The anatomy of a DQG certificate for the penta-2,4-dieniminium ion (C₅H₈N⁺), (10e, 10o)

The model geometry is planar Cs, with these bond lengths in Å: C1–C2 1.34; C2–C3 1.42; C3–C4 1.37; C4–C5 1.40; C5–N 1.30; C1–H1 1.08; C1–H2 1.08; C2–H3 1.08; C3–H4 1.08; C4–H5 1.08; C5–H6 1.09; N–H7 1.01; N–H8 1.01. Angles: C4–C3–C2 124°, C1–C2–C3 122°, C5–C4–C3 122°, N–C5–C4 124°, H4–C3–C2 117°, H3–C2–C3 118°, H5–C4–C3 119°, H1–C1–C2 122°, H2–C1–C2 122°, H6–C5–C4 119°, H7–N–C5 121°, H8–N–C5 122°. Dihedrals: C4–C3–C2–C1 180°, C5–C4–C3–C2 180°, N–C5–C4–C3 180°, H1–C1–C2–C3 180°, H7–N–C5–C4 0°. H is the Coulomb Hamiltonian of 10 electrons in the 10 natural orbitals of a ¹A′ CASSCF/6-31G solution, with 17 inner orbitals (17 a′) kept full. This finite model is defined by its integrals in double precision, and its lower bounds say nothing about the continuum.

Orbitals (Cs labels; main atomic weights):
1 (a′): σ(C4–C5); C5 2p 37%, C4 2p 34%
2 (a′): σ(N–H8); N 2p 47%, H8 1s 33%
3 (a″): π(C4–C5, C5–N); N 2p 45%, C5 2p 35%
4 (a″): π(C–C); C3 2p 30%, C2 2p 25%, N 2p 18%
5 (a″): π(C1–C2); C1 2p 32%, C4 2p 25%, C2 2p 25%
6 (a″): mixed π; C1 2p 43%, C3 2p 19%, C2 2p 14%
7 (a″): π*(C–C, C–N); C2 2p 29%, C3 2p 24%, C5 2p 23%
8 (a″): π*(C–C, C–N); C4 2p 32%, C5 2p 32%, C3 2p 17%
9 (a′): σ*(N–H8); H8 1s 61%, N 2p 22%
10 (a′): σ*(C4–C5); C4 2p 31%, C5 2p 25%, C5 2s 21%

The determinant Φ with occupations |2222200000⟩ lies at −248.1014 hartree. E is H's lowest singlet eigenvalue, in millihartree (mEh) from there, and −E will be called the correlation energy. Which spin and symmetry blocks of the D, Q and G conditions carry the lower bound, and which squares hold its slack?

Energy bounds are rounded outwards (lower ones down, upper ones up). The gaps and percentages that follow come from the printed numbers, except the channels' shares in Φ and Ψ, which are rounded to add up to 100%.

⟨H⟩ is linear in the one- and two-electron density matrices (the moments), so its minimum under conditions that every state obeys is a lower bound, here certified in interval arithmetic. The minimizing moments are called the optimum. With annihilators a, occupations n = a†a and their total N, ⟨B†B⟩ ≥ 0 for any linear combination B of monomials aa (D), a†a† (Q) or a†a (G). The moments are spin-invariant, and obey the sum rules ⟨X(N − 10)⟩ = ⟨XS_z⟩ = 0 for X = 1 or a†a. So the 10 electrons form 15 singlet and 30 triplet pairs, as do the 10 holes. The singlet operators are P(p,q) = (a_p↑a_q↓ + a_q↑a_p↓)/√2, P(p,p) = a_p↑a_p↓ and C(p,q) = (a†_p↑a_q↑ + a†_p↓a_q↓)/√2, and the triplets are represented by R(p,q) = a_p↑a_q↑ and M(p,q) = a†_p↑a_q↓. Each condition thus splits into a singlet and a triplet channel, which are matrices with a row for each operator.

Full CI (9,772 ¹A′ functions) gives a state Ψ with the leading weights |2222200000⟩ 0.878, |2222020000⟩ 0.030, |2221111000⟩ 0.020, |2022200020⟩ 0.0062, |2220220000⟩ 0.0057, |2220202000⟩ 0.0043 and occupations 1.984, 1.980, 1.960, 1.934, 1.887, 0.119, 0.059, 0.041, 0.020, 0.016. Ψ proves E ≤ −122.72 and is numerically exact, so a lower bound's gap to that is its own slack. DQG gives E ≥ −141.94 in 3.3 s, a gap of 19.22 mEh, or 16% of the correlation energy.

The multipliers found write H − L = Σ w B†B, with L the bound and w ≥ 0 in mEh, up to the sum rules and the spin average. So in Φ the squares add up to −L = 141.94 mEh. These are the largest, with the leading terms of each normalized B (all such details are uncertified).
block | terms of B that annihilate Φ | its other terms | w | ⟨B†B⟩ in Φ | product
G singlet A′ | 0.79 C(2,9) + 0.49 C(1,10) + 0.18 C(1,9) + … | −0.09 C(2,2) + 0.08 C(9,2) − 0.07 C(8,3) + 0.05 C(1,1) − 0.04 C(7,3) + … | 1103 | 0.016 | 17.6
G singlet A′ | 0.49 C(9,9) − 0.24 C(10,10) + 0.23 C(2,9) + … | 0.43 C(2,2) − 0.19 C(1,1) − 0.15 C(5,5) − 0.12 C(4,4) + … | 1838 | 0.0078 | 14.3
G triplet A′ | 0.47 M(4,7) − 0.45 M(5,7) + 0.39 M(5,6) + … | −0.14 M(6,5) − 0.08 M(7,4) + 0.06 M(7,5) + 0.05 M(6,4) + 0.04 M(8,4) + … | 351 | 0.035 | 12.3
G singlet A′ | 0.60 C(1,10) − 0.35 C(10,10) − 0.25 C(2,9) + … | −0.33 C(1,1) + 0.17 C(5,5) + 0.15 C(4,4) + 0.10 C(2,2) − 0.08 C(3,3) + … | 1237 | 0.0090 | 11.1
That is 39% of the sum.

In Ψ they add up to the gap, and the bound would be exact if every B annihilated Ψ. These are the largest there.
block | terms of B that annihilate Φ | its other terms | w | ⟨B†B⟩ in Ψ | product
G singlet A′ | 0.49 C(9,9) − 0.24 C(10,10) + 0.23 C(2,9) + … | 0.43 C(2,2) − 0.19 C(1,1) − 0.15 C(5,5) − 0.12 C(4,4) + … | 1838 | 0.00086 | 1.58
G singlet A′ | 0.60 C(1,10) − 0.35 C(10,10) − 0.25 C(2,9) + … | −0.33 C(1,1) + 0.17 C(5,5) + 0.15 C(4,4) + 0.10 C(2,2) − 0.08 C(3,3) + … | 1237 | 0.0011 | 1.36
G singlet A′ | 0.44 C(1,10) − 0.37 C(2,9) − 0.26 C(6,6) + … | −0.23 C(5,5) + 0.22 C(1,1) − 0.18 C(4,4) + 0.17 C(2,2) − 0.05 C(8,5) + … | 938 | 0.0013 | 1.22
G singlet A″ | 0.38 C(1,3) − 0.34 C(10,8) + 0.30 C(1,5) + … | 0.01 C(10,5) + … | 239 | 0.0032 | 0.765
That is 26% of the sum.

Each channel's share of those two sums, over all its squares before rounding, and the bound without it:
channel | rows | in Φ | in Ψ | E ≥ without it | factor on the gap
D singlet | 55 | 15% | 11% | −148.2 | ×1.33
D triplet | 45 | < 1% | 5% | −142.8 | ×1.04
Q singlet | 55 | 14% | 10% | −147.1 | ×1.27
Q triplet | 45 | < 1% | 2% | −142.61 | ×1.03
G singlet | 100 | 47% | 53% | −1641 | ×79.0
G triplet | 100 | 24% | 19% | −157.8 | ×1.83

Without the G singlet, the optimum violates G, for example on orbitals 1 [σ(C4–C5)], 9 [σ*(N–H8)] and 10 [σ*(C4–C5)]. Take B₁ = a†₉↑a₁↑ and B₂ = a†₉↑a₁₀↑.
rounded mean of | Ψ | optimum
B₁†B₁ = n₁↑(1−n₉↑) = n₁↑ − n₁↑n₉↑ | 0.983 | 0.276
B₂†B₂ = (1−n₉↑)n₁₀↑ = n₁₀↑ − n₉↑n₁₀↑ | 0.008 | 0.046
B₁†B₂ = (1 − n₉↑)a†₁↑a₁₀↑ | 0.000 | −0.302
In the last column the cross term's size exceeds the Cauchy–Schwarz limit √(0.276×0.046) = 0.113. For B = B₁ + B₂, ⟨B†B⟩ = 0.276 + 0.046 − 2×0.302 = −0.282, against 0.991 in Ψ.

Without the G triplet, the optimum violates G, for example on orbitals 1 [σ(C4–C5)] and 10 [σ*(C4–C5)]. Take B₁ = a†₁↑a₁↓ and B₂ = a†₁₀↑a₁₀↓.
rounded mean of | Ψ | optimum
B₁†B₁ = (1−n₁↑)n₁↓ = n₁↓ − n₁↑n₁↓ | 0.004 | 0.000
B₂†B₂ = (1−n₁₀↑)n₁₀↓ = n₁₀↓ − n₁₀↑n₁₀↓ | 0.003 | 0.000
B₁†B₂ = a†₁↓a₁↑a†₁₀↑a₁₀↓ = a†₁↓a†₁₀↑a₁₀↓a₁↑ | −0.002 | −0.006
In the last column B₁ has a mean square of about zero, which by Cauchy–Schwarz leaves no room for such a cross term. For B = B₁ + B₂, ⟨B†B⟩ = 0.000 + 0.000 − 2×0.006 = −0.012, against 0.003 in Ψ.

Without the D singlet, the optimum violates D, for example on orbitals 5 [π(C1–C2)], 6 [mixed π] and 8 [π*(C–C, C–N)]. Take B₁ = a₅↓a₅↑, B₂ = a₆↓a₆↑ and B₃ = a₈↓a₈↑.
rounded mean of | Ψ | optimum
B₁†B₁ = n₅↑n₅↓ | 0.925 | 0.914
B₂†B₂ = n₆↑n₆↓ | 0.041 | 0.050
B₃†B₃ = n₈↑n₈↓ | 0.007 | 0.009
B₁†B₂ = a†₅↑a†₅↓a₆↓a₆↑ | −0.172 | −0.200
B₁†B₃ = a†₅↑a†₅↓a₈↓a₈↑ | −0.034 | −0.070
B₂†B₃ = a†₆↑a†₆↓a₈↓a₈↑ | 0.009 | −0.007
For B = B₁ + 3B₂ + 3B₃, the last column gives ⟨B†B⟩ = 0.914 + 9×0.050 + 9×0.009 − 6×0.200 − 6×0.070 − 18×0.007 = −0.301, against 0.283 in Ψ.

Without the Q singlet, the optimum violates Q, for example on orbitals 3 [π(C4–C5, C5–N)], 5 [π(C1–C2)] and 6 [mixed π]. Take B₁ = a†₆↑a†₆↓, B₂ = a†₅↑a†₅↓ and B₃ = a†₃↑a†₃↓.
rounded mean of | Ψ | optimum
B₁†B₁ = (1−n₆↑)(1−n₆↓) = 1 − n₆↑ − n₆↓ + n₆↑n₆↓ | 0.9213 | 0.9111
B₂†B₂ = (1−n₅↑)(1−n₅↓) = 1 − n₅↑ − n₅↓ + n₅↑n₅↓ | 0.0379 | 0.0510
B₃†B₃ = (1−n₃↑)(1−n₃↓) = 1 − n₃↑ − n₃↓ + n₃↑n₃↓ | 0.0107 | 0.0177
B₁†B₂ = a₆↓a₆↑a†₅↑a†₅↓ = a†₅↑a†₅↓a₆↓a₆↑ | −0.1715 | −0.1978
B₁†B₃ = a₆↓a₆↑a†₃↑a†₃↓ = a†₃↑a†₃↓a₆↓a₆↑ | −0.0229 | −0.0209
B₂†B₃ = a₅↓a₅↑a†₃↑a†₃↓ = a†₃↑a†₃↓a₅↓a₅↑ | 0.0060 | −0.0106
For B = B₁ + 4B₂ + 3B₃, the last column gives ⟨B†B⟩ = 0.9111 + 16×0.0510 + 9×0.0177 − 8×0.1978 − 6×0.0209 − 24×0.0106 = −0.0758, against 0.2586 in Ψ.

Without the D triplet, the optimum violates D, for example on orbitals 1 [σ(C4–C5)] and 10 [σ*(C4–C5)]. For B = a₁₀↑a₁↑, B†B = n₁↑n₁₀↑ has the mean 0.0012 in Ψ, but −0.0003 in that optimum.

Dropping a single symmetry block of G gives these lower bounds, and factors on the gap.
symmetry | rows | singlet | triplet
A′ | 52 | −1599 (×76.8) | −157.8 (×1.83)
A″ | 48 | −145.6 (×1.19) | −142.04 (×1.01)